Sum-rule bounds on the polarizability of GaSe⁻

GaSe⁻ has a bond of 2.29 Å, with z pointing from Ga to Se. Ĥ is the Coulomb Hamiltonian of 8 electrons (58 more are frozen) in 8 orbitals: 14σ² 7π⁴ 15σ² of Hartree–Fock (RHF) in aug-cc-pVDZ, and the 4 virtual combinations spanning their coupled response to an electric field along z. Its rounded integrals define a finite-basis problem, not the continuum one. Energies are in Eh, with totals counted from E(RHF) = −4323.128 Eh. The Fock levels are 14σ −0.274 (61% on Ga), 7π −0.123 (88% on Se), 15σ −0.105 (61% on Ga), v₁ 0.211, v₂ 0.242 and v₃ 0.348. Percentages are uncertified weights of orbitals on atoms and, below, of vectors in excitations i → a of the RHF determinant (only the largest are listed).

ψ is the lowest of 492 ¹A₁ states (in C₂v). An excited state n, at ω above it, has strength s = |⟨n|Z|ψ⟩|², where Z sums the electrons' coordinates. Bound α_zz = 2Σs/ω in atomic units, from the sums m_k = Σsωᵏ, which are expectation values in ψ, and a sharp floor under ω. Bounds are rounded outwards. Widths are taken from the printed bounds; other table entries, intermediate steps and diagnostics use unrounded values.

Z takes ψ into 491 excited ¹A₁ states, as 54% 15σ → v₁ and 37% 7π → v₂. The lowest (89% 15σ → v₁) has ω ≥ Δ = 0.162. Both ψ and Δ come from an untimed diagonalization, and are then verified. The sums are m₀ = 15.8558, m₁ = 3.38102, m₂ = 0.802993 and m₃ = 0.230760. Putting every ω at Δ gives Unsöld's α_zz ≤ 2m₀/Δ = 31.712/0.162 ≈ 196. The mean is a₁ = m₁/m₀ = 0.21324, so by convexity α_zz ≥ 31.712/0.21324 ≈ 148. With the variance b₁² = m₂/m₀ − a₁² ≈ 0.005174, the worst case is a 2×2 matrix with elements a₁, b₁ and a* that has one level at Δ. That needs a* = 0.162 + 0.005174/(0.21324 − 0.162) ≈ 0.2630, so α_zz ≤ 31.712/(0.21324 − 0.005174/0.2630) ≈ 164. From m₃ the true element is a₂ ≈ 0.5124, and 31.712/(0.21324 − 0.005174/0.5124) ≈ 156.1 is a lower bound again. In general the sums through m_2k fix k Lanczos steps, and α_zz = 2m₀/(a₁ − b₁²/(a₂ − b₂²/…)). As the derivatives of 1/ω alternate in sign, this is too low when cut off after a_k (Gauss), and too high when closed by the a* that puts a pole at Δ (Radau):
k | a_k | b_k | a* | α_zz ≥ | ≤ | width/middle
1 | 0.2132 | 0.07193 | 0.2630 | 148 | 164 | 10%
2 | 0.5124 | 0.2729 | 0.4605 | 156.1 | 159.8 | 2.3%
3 | 0.7136 | 0.3433 | 0.6277 | 158.1 | 159.2 | 0.69%
4 | 0.9936 | 0.4398 | 0.6906 | 158.65 | 158.96 | 0.20%
5 | 1.184 | 0.5858 | 0.8569 | 158.79 | 158.91 | 0.076%
6 | 1.510 | 0.7892 | 1.116 | 158.843 | 158.887 | 0.028%

The 6 steps take 2 ms. At k = 2, Gauss puts the rounded strengths 15.07 at 0.197 and 0.78 at 0.529, and Radau 8.21 at 0.162, 7.50 at 0.258 and 0.15 at 0.766. The uncertified spectrum's main lines are 6.23 at 0.162 (89% 15σ → v₁), 7.22 at 0.215 (80% 7π → v₂) and 1.51 at 0.311 (49% 14σ → v₁). Radau's pole at Δ gives 63% of its bound, and the real level 48% of α_zz. The upper side has 24% of the unrounded slack. The oscillator strengths sum to 2m₁ = 6.76, against 8 active electrons.

For comparison, coupled Hartree–Fock with all electrons and all of aug-cc-pVDZ gives α_zz = 143 (uncertified). At a frequency ν < 0.162, 2/ω becomes 1/(ω − ν) + 1/(ω + ν). At k = 6, the ν² coefficient of α_zz lies in [4505, 4530], and α_zz(ν) in:
ν | k = 1 | k = 2 | k = 6
0.049 | [157, 178] | [166.2, 172.2] | [170.54, 170.68]
0.097 | [187, 240] | [205, 226] | [219.3, 220.6]
0.15 | [294, 955] | [368, 799] | [561, 692]

Changing Ga–Se from 2.29 Å, with new orbitals:
Ga–Se | Δ | m₀ | a₁ | b₁ | α_zz at k = 1 | at k = 6
2.00 Å | 0.149 | 14.70 | 0.2244 | 0.0898 | [131, 153] | [148.770, 148.813]
2.70 Å | 0.150 | 17.80 | 0.1930 | 0.0682 | [184, 204] | [193.756, 193.814]
3.10 Å | 0.129 | 19.44 | 0.1635 | 0.0883 | [237, 275] | [266.754, 266.837]
3.70 Å | 0.087 | 17.33 | 0.1334 | 0.104 | [259, 349] | [335.84, 336.20]

So α_zz rises at each step from 2.00 Å to 3.70 Å.